Staging in an intercalation compound, with V₂, V₃, V₄, V₅, V₆ and μ

Each gallery of an infinite layered host is empty or full, n = 0 or 1, and full galleries must be at least 2 apart. The energy is the sum over i of w = V₂nᵢ₋₂nᵢ + V₃nᵢ₋₃nᵢ + V₄nᵢ₋₄nᵢ + V₅nᵢ₋₅nᵢ + V₆nᵢ₋₆nᵢ − μnᵢ. Bound the least energy per gallery, E₀, over all sequences, for (V₂, V₃, V₄, V₅, V₆, μ) = (4, 3, 2, 4, 4, 1), (1, 1, 1, −1, 1, 1) and (3, 2, 2, 1, 1, 6).

A sequence is a walk v → v′ on 21 states, the last six symbols, and w(x) is the cost of appending x, with × if that is forbidden. For any function u, u(v′) − u(v) telescopes, so E₀ ≥ min [w + u(v′) − u(v)] over all steps. Any cycle's mean cost is an upper bound, and the best u reaches the minimum mean cycle.

For (4, 3, 2, 4, 4, 1), no step is cheaper than appending 1 to 000000, so E₀ ≥ −1. Let fₖ(v) = min [w + fₖ₋₁(v′)], with f₀ = 0, be the least cost of k steps from v.

v | w(0) | w(1) | f₁ | f₂ | f₃ | f₄ | f₅ | f₆
000000 | 0 | −1 | −1 | −1 | −1 | −1 | −1 | −1
000001 | 0 | × | 0 | 0 | 0 | 0 | 0 | 0
000010 | 0 | 3 | 0 | 0 | 0 | 0 | 0 | −1
000100 | 0 | 2 | 0 | 0 | 0 | 0 | −1 | −1
000101 | 0 | × | 0 | 0 | 0 | 0 | 0 | 0
001000 | 0 | 1 | 0 | 0 | 0 | −1 | −1 | −1
001001 | 0 | × | 0 | 0 | 0 | 0 | 0 | 0
001010 | 0 | 5 | 0 | 0 | 0 | 0 | 0 | −1
010000 | 0 | 3 | 0 | 0 | −1 | −1 | −1 | −1
010001 | 0 | × | 0 | 0 | 0 | 0 | 0 | 0
010010 | 0 | 7 | 0 | 0 | 0 | 0 | 0 | −1
010100 | 0 | 6 | 0 | 0 | 0 | 0 | −1 | −1
010101 | 0 | × | 0 | 0 | 0 | 0 | 0 | 0
100000 | 0 | 3 | 0 | −1 | −1 | −1 | −1 | −1
100001 | 0 | × | 0 | 0 | 0 | 0 | 0 | 0
100010 | 0 | 7 | 0 | 0 | 0 | 0 | 0 | −1
100100 | 0 | 6 | 0 | 0 | 0 | 0 | −1 | −1
100101 | 0 | × | 0 | 0 | 0 | 0 | 0 | 0
101000 | 0 | 5 | 0 | 0 | 0 | −1 | −1 | −1
101001 | 0 | × | 0 | 0 | 0 | 0 | 0 | 0
101010 | 0 | 9 | 0 | 0 | 0 | 0 | 0 | −1

Cutting the walk into free pieces of k steps gives E₀ ≥ min fₖ/k = −1, −1/2, −1/3, −1/4, −1/5, −1/6. Karp's algorithm finds the cycle (0000001), which gives E₀ ≤ −1/7, leaving gaps of 18%, 7.7%, 4.1%, 2.3%, 1.2%, 0.51%. Gaps are relative to the full range of the energy per gallery, from the minimum to the maximum mean cycle, 65/14. Take u = min [fₖ + (1/7)k] over k = 0 to 6. Then no excess Δ = w + u(v′) − u(v) + 1/7 is negative:

v | u | Δ(0) | Δ(1)
000000 | −6/7 | 1/7 | 0
000001 | 0 | 0 | ×
000010 | −1/7 | 0 | 23/7
000100 | −2/7 | 0 | 17/7
000101 | 0 | 0 | ×
001000 | −3/7 | 0 | 11/7
001001 | 0 | 0 | ×
001010 | −1/7 | 0 | 37/7
010000 | −4/7 | 0 | 26/7
010001 | 0 | 0 | ×
010010 | −1/7 | 0 | 51/7
010100 | −2/7 | 0 | 45/7
010101 | 0 | 0 | ×
100000 | −5/7 | 0 | 27/7
100001 | 0 | 0 | ×
100010 | −1/7 | 0 | 51/7
100100 | −2/7 | 0 | 45/7
100101 | 0 | 0 | ×
101000 | −3/7 | 0 | 39/7
101001 | 0 | 0 | ×
101010 | −1/7 | 0 | 65/7

Δ vanishes along 000001 → 000010 → 000100 → 001000 → 010000 → 100000 → 000000 → 000001, which repeats (0000001), which is stage 7, so E₀ = −μ/7 = −1/7. No other cycle ties. A cheapest fault, …(0000001) 00000001 (0000001)…, pays 1/7 on 000000 → 000000. Now vary μ alone. As E₀ is concave, certificates at the crossings and limits (not shown) prove the whole table.

a ground state | E₀ | range
(0) | 0 | μ ≤ 0
(0000001) | −μ/7 | 0 ≤ μ ≤ 14/3
(0001) | (2 − μ)/4 | 14/3 ≤ μ ≤ 6
(0001001) | (5 − 2μ)/7 | 6 ≤ μ ≤ 16
(0010101) | (21 − 3μ)/7 | 16 ≤ μ ≤ 28
(01) | (10 − μ)/2 | μ ≥ 28

For (1, 1, 1, −1, 1, 1), no step is cheaper than appending 1 to 010000, so E₀ ≥ −1 − 1 = −2.

v | w(0) | w(1) | f₁ | f₂ | f₃ | f₄
000000 | 0 | −1 | −1 | −1 | −1 | −1
000001 | 0 | × | 0 | 0 | 0 | 0
000010 | 0 | 0 | 0 | 0 | 0 | −2
000100 | 0 | 0 | 0 | 0 | −2 | −2
000101 | 0 | × | 0 | 0 | −1 | −1
001000 | 0 | 0 | 0 | −2 | −2 | −2
001001 | 0 | × | 0 | −1 | −1 | −1
001010 | 0 | 1 | 0 | −1 | −1 | −2
010000 | 0 | −2 | −2 | −2 | −2 | −2
010001 | 0 | × | 0 | 0 | 0 | 0
010010 | 0 | −1 | −1 | −1 | −1 | −2
010100 | 0 | −1 | −1 | −1 | −2 | −2
010101 | 0 | × | 0 | 0 | −1 | −1
100000 | 0 | 0 | 0 | −1 | −1 | −1
100001 | 0 | × | 0 | 0 | 0 | 0
100010 | 0 | 1 | 0 | 0 | 0 | −2
100100 | 0 | 1 | 0 | 0 | −2 | −2
100101 | 0 | × | 0 | 0 | −1 | −1
101000 | 0 | 1 | 0 | −2 | −2 | −2
101001 | 0 | × | 0 | −1 | −1 | −1
101010 | 0 | 2 | 0 | −1 | −1 | −2

So E₀ ≥ min fₖ/k = −2, −1, −2/3, −1/2. Karp's algorithm finds the cycle (00001), which gives E₀ ≤ −2/5, leaving gaps of 114%, 43%, 19%, 7.1%. Gaps are relative to the full range, 7/5. Take u = min [fₖ + (2/5)k] over k = 0 to 4. Then no excess Δ = w + u(v′) − u(v) + 2/5 is negative:

v | u | Δ(0) | Δ(1)
000000 | −3/5 | 2/5 | 0
000001 | 0 | 0 | ×
000010 | −2/5 | 0 | 4/5
000100 | −4/5 | 0 | 1
000101 | 0 | 0 | ×
001000 | −6/5 | 0 | 8/5
001001 | −1/5 | 0 | ×
001010 | −2/5 | 0 | 9/5
010000 | −8/5 | 9/5 | 0
010001 | 0 | 0 | ×
010010 | −3/5 | 1/5 | 0
010100 | −4/5 | 0 | 0
010101 | 0 | 0 | ×
100000 | −1/5 | 0 | 3/5
100001 | 0 | 0 | ×
100010 | −2/5 | 0 | 9/5
100100 | −4/5 | 0 | 2
100101 | 0 | 0 | ×
101000 | −6/5 | 0 | 13/5
101001 | −1/5 | 0 | ×
101010 | −2/5 | 0 | 14/5

Δ vanishes along 100001 → 000010 → 000100 → 001000 → 010000 → 100001, which repeats (00001), which is stage 5, so E₀ = (V₅ − μ)/5 = −2/5. The only other such cycle, (00101), shares no state with it, so there is no residual entropy. Now vary μ alone.

a ground state | E₀ | range
(0) | 0 | μ ≤ −1
(00001) | (−1 − μ)/5 | −1 ≤ μ ≤ 1
(00101) | −2μ/5 | 1 ≤ μ ≤ 10
(0010101) | (2 − 3μ)/7 | 10 ≤ μ ≤ 17
(01) | (3 − μ)/2 | μ ≥ 17

For (3, 2, 2, 1, 1, 6), no step is cheaper than appending 1 to 000000, so E₀ ≥ −6.

v | w(0) | w(1) | f₁ | f₂ | f₃ | f₄ | f₅ | f₆
000000 | 0 | −6 | −6 | −6 | −9 | −10 | −10 | −12
000001 | 0 | × | 0 | −3 | −4 | −4 | −6 | −7
000010 | 0 | −3 | −3 | −4 | −4 | −6 | −7 | −8
000100 | 0 | −4 | −4 | −4 | −6 | −7 | −8 | −9
000101 | 0 | × | 0 | −1 | −3 | −3 | −5 | −6
001000 | 0 | −4 | −4 | −5 | −6 | −8 | −9 | −10
001001 | 0 | × | 0 | −2 | −3 | −4 | −5 | −6
001010 | 0 | −1 | −1 | −3 | −3 | −5 | −6 | −8
010000 | 0 | −5 | −5 | −5 | −8 | −9 | −9 | −11
010001 | 0 | × | 0 | −2 | −4 | −4 | −6 | −7
010010 | 0 | −2 | −2 | −3 | −4 | −5 | −6 | −8
010100 | 0 | −3 | −3 | −3 | −5 | −6 | −8 | −9
010101 | 0 | × | 0 | 0 | −3 | −3 | −5 | −6
100000 | 0 | −5 | −5 | −6 | −8 | −9 | −10 | −11
100001 | 0 | × | 0 | −3 | −4 | −4 | −6 | −7
100010 | 0 | −2 | −2 | −4 | −4 | −6 | −7 | −8
100100 | 0 | −3 | −3 | −4 | −5 | −6 | −8 | −9
100101 | 0 | × | 0 | −1 | −3 | −3 | −5 | −6
101000 | 0 | −3 | −3 | −5 | −5 | −8 | −9 | −9
101001 | 0 | × | 0 | −2 | −3 | −4 | −5 | −6
101010 | 0 | 0 | 0 | −3 | −3 | −5 | −6 | −8

So E₀ ≥ min fₖ/k = −6, −3, −3, −5/2, −2, −2. Karp's algorithm finds the cycle (0000101), which gives E₀ ≤ −8/7, leaving gaps of 425%, 163%, 163%, 119%, 75%, 75%. Gaps are relative to the full range, 8/7. Take u = min [fₖ + (8/7)k] over k = 0 to 6. Then no excess Δ = w + u(v′) − u(v) + 8/7 is negative:

v | u | Δ(0) | Δ(1)
000000 | −39/7 | 8/7 | 0
000001 | −5/7 | 0 | ×
000010 | −13/7 | 1/7 | 0
000100 | −20/7 | 4/7 | 0
000101 | 0 | 0 | ×
001000 | −24/7 | 0 | 0
001001 | 0 | 0 | ×
001010 | −8/7 | 0 | 9/7
010000 | −32/7 | 8/7 | 0
010001 | −4/7 | 0 | ×
010010 | −8/7 | 0 | 2/7
010100 | −16/7 | 0 | 3/7
010101 | 0 | 0 | ×
100000 | −32/7 | 1/7 | 0
100001 | −5/7 | 0 | ×
100010 | −12/7 | 0 | 6/7
100100 | −16/7 | 0 | 3/7
100101 | 0 | 0 | ×
101000 | −24/7 | 0 | 1
101001 | 0 | 0 | ×
101010 | −8/7 | 0 | 16/7

Δ vanishes along 000101 → 001010 → 010100 → 101000 → 010000 → 100001 → 000010 → 000101, which repeats (0000101), with spacings 5 and 2, so E₀ = (V₂ + V₅ − 2μ)/7 = −8/7. The only other such cycle, (0001001), shares no state with it, so there is no residual entropy. Now vary μ alone.

a ground state | E₀ | range
(0) | 0 | μ ≤ 0
(0000001) | −μ/7 | 0 ≤ μ ≤ 7/2
(00001001) | (3 − 2μ)/8 | 7/2 ≤ μ ≤ 11/2
(0000101) | (4 − 2μ)/7 | 11/2 ≤ μ ≤ 29/4
(00101) | (7 − 2μ)/5 | 29/4 ≤ μ ≤ 11
(0010101) | (12 − 3μ)/7 | 11 ≤ μ ≤ 18
(01) | (6 − μ)/2 | μ ≥ 18